When does a Dirac level dive? Critical couplings of the well 1/(1 + r + r²) in two dimensions

In the continuum in two dimensions (ħ = c = 1, unit mass), the radial Dirac equations are G′ + κG/r = (1 + E − V)F and F′ − κF/r = (1 − E + V)G. Here V = −ζf, with f = 1/(1 + r + r²). For κ = −1/2, 1/2 and −3/2, bound the ζ at which the lowest level reaches the lower continuum, E = −1. Errors are relative to that ζ.

Bounds are rounded outwards (lower ones down, upper ones up). Errors come from the printed numbers.

At E = −1, eliminating F leaves the form ∫[(G′ + κG/r)²/(ζf) + (2 − ζf)G²] dr, which is positive until the level dives. Completing the square with any y(r) gives ζ ≥ inf L, where L = (2 + y′ − 2κy/r)/((1 + y²)f). Setting the form to zero for a trial G, with averages in G², gives ζ ≤ (1 + √(1 + PK))/P, with P = ⟨f⟩ and K = ⟨(G′/G + κ/r)²/f⟩. From a simple start, and with coefficients from convex optimization, each step adds the term that does best and can be rounded and proved in interval arithmetic, with near ties going to the shorter formula. A few of the others, picked by rank, are compared with it, using unrounded and uncertified optima. The tables give L at a few radii, the lower bound's error, and the time to round and prove it. Errors are measured from the middle of a validated node count's interval.

Take κ = −1/2.
1. With y = 0.5, L = (2 + 0.5/r)/(1.25f) ≥ 4.03, tightest at r ≈ 0.36.
2. Adding ln(1 + r) removes 96% of the error. That gain would be 99.6% as large with e^(−0.5r) and 40% with 1/(0.2 + r). With y = 0.016 + 1.49 ln(1 + r), y′ + y/r = 0.016/r + 1.49(ln(1 + r)/r + 1/(1 + r)) and L ≥ 5.342, tightest at r ≈ 0.11 and 0.64.
3. Adding r/√(1 + r²) removes 86% of the error. That gain would be 61% as large with r e^(−0.5r) and 7.6% with r/(0.0004 + r²). With y = 0.0055 + 2.3 ln(1 + r) − 0.69r/√(1 + r²), y′ + y/r = 0.0055/r + 2.3(ln(1 + r)/r + 1/(1 + r)) − 0.69(2 + r²)/(1 + r²)^(3/2) and L ≥ 5.3869, tightest at r ≈ 0.091, 0.44 and 1.2.
A node count gives 5.39399 < ζ < 5.39400.
step | L(0.04) | L(0.19) | L(0.43) | L(0.85) | L(2) | error | time
1 | 12.08 | 4.54 | 4.09 | 5.33 | 12.60 | 25% | 10 ms
2 | 5.483 | 5.358 | 5.359 | 5.369 | 6.233 | 0.96% | 90 ms
3 | 5.4187 | 5.3928 | 5.3870 | 5.3930 | 5.4924 | 0.13% | 0.2 s
G = √r e^(−1.8r) has P ≈ 0.586778 and K = ⟨1.8²/f⟩ = 6.54, so ζ ≤ 5.453 (1.1%).

Take κ = 1/2.
1. With y = −0.5, L = (2 + 0.5/r)/(1.25f) ≥ 4.03, tightest at r ≈ 0.36.
2. Adding 1/√r removes 91% of the error. That gain would be 95% as large with 1/(0.2 + r). With y = 1.4 − 1.23/√r, y′ − y/r = −1.4/r + 1.845/r^(3/2) and L ≥ 6.86, tightest at r ≈ 0.19 and 0.69.
3. Adding r e^(−2r) removes 44% of the error. That gain would be 91% as large with e^(−5r). With y = 1.7 − 1.26/√r − 1.2r e^(−2r), y′ − y/r = −1.7/r + 1.89/r^(3/2) + 2.4r e^(−2r) and L ≥ 6.98, tightest at r ≈ 0.30 and 0.96.
A node count gives 7.1353 < ζ < 7.1354.
step | L(0.05) | L(0.2) | L(0.47) | L(0.9) | L(2) | error | time
1 | 10.10 | 4.46 | 4.14 | 5.54 | 12.60 | 44% | 20 ms
2 | 8.21 | 6.86 | 6.95 | 6.99 | 10.67 | 3.9% | 0.1 s
3 | 8.53 | 7.04 | 7.03 | 7.01 | 8.42 | 2.2% | 0.2 s
G = r^(3/2) e^(−2.7r) has P ≈ 0.475690 and K = ⟨(2/r − 2.7)²/f⟩ = 10.09, so ζ ≤ 7.165 (0.42%). G = r³ e^(−8.3√r) has P ≈ 0.471415 and K = ⟨(3.5/r − 4.15/√r)²/f⟩ ≈ 9.83206, so ζ ≤ 7.157 (0.30%).

Take κ = −3/2.
1. With y = 0.7, L = (2 + 2.1/r)/(1.49f) ≥ 7.22, tightest at r ≈ 0.57.
2. Adding e^(−0.5r) removes 97% of the error. That gain would be 99% as large with r/√(4 + r²). With y = 2.6 − 2.563e^(−0.5r), y′ + 3y/r = 7.8/r + 1.2815(r − 6)e^(−0.5r)/r and L ≥ 8.462, tightest at r ≈ 0.84.
3. Adding r/(4 + r²) removes 79% of the error. That gain would be 45% as large with r e^(−5r). With y = 3.87 − 3.832e^(−0.5r) − 2.356r/(4 + r²), y′ + 3y/r = 11.61/r + 1.916(r − 6)e^(−0.5r)/r − 4.712(8 + r²)/(4 + r²)² and L ≥ 8.4964, tightest at r ≈ 0.37 and 1.1.
A node count gives 8.50531 < ζ < 8.50532.
step | L(0.1) | L(0.35) | L(0.6) | L(0.99) | L(2) | error | time
1 | 17.13 | 7.91 | 7.23 | 8.22 | 14.33 | 15% | 20 ms
2 | 8.738 | 8.483 | 8.482 | 8.475 | 9.263 | 0.51% | 0.1 s
3 | 8.881 | 8.4966 | 8.4985 | 8.4974 | 8.5706 | 0.10% | 0.3 s
G = r^(3/2) e^(−2.9r) has P ≈ 0.497922 and K = ⟨2.9²/f⟩ = 19.21, so ζ ≤ 8.537 (0.37%).

The local and trial bounds alone prove that κ = −1/2 dives before κ = 1/2, and prove that κ = 1/2 dives before κ = −3/2.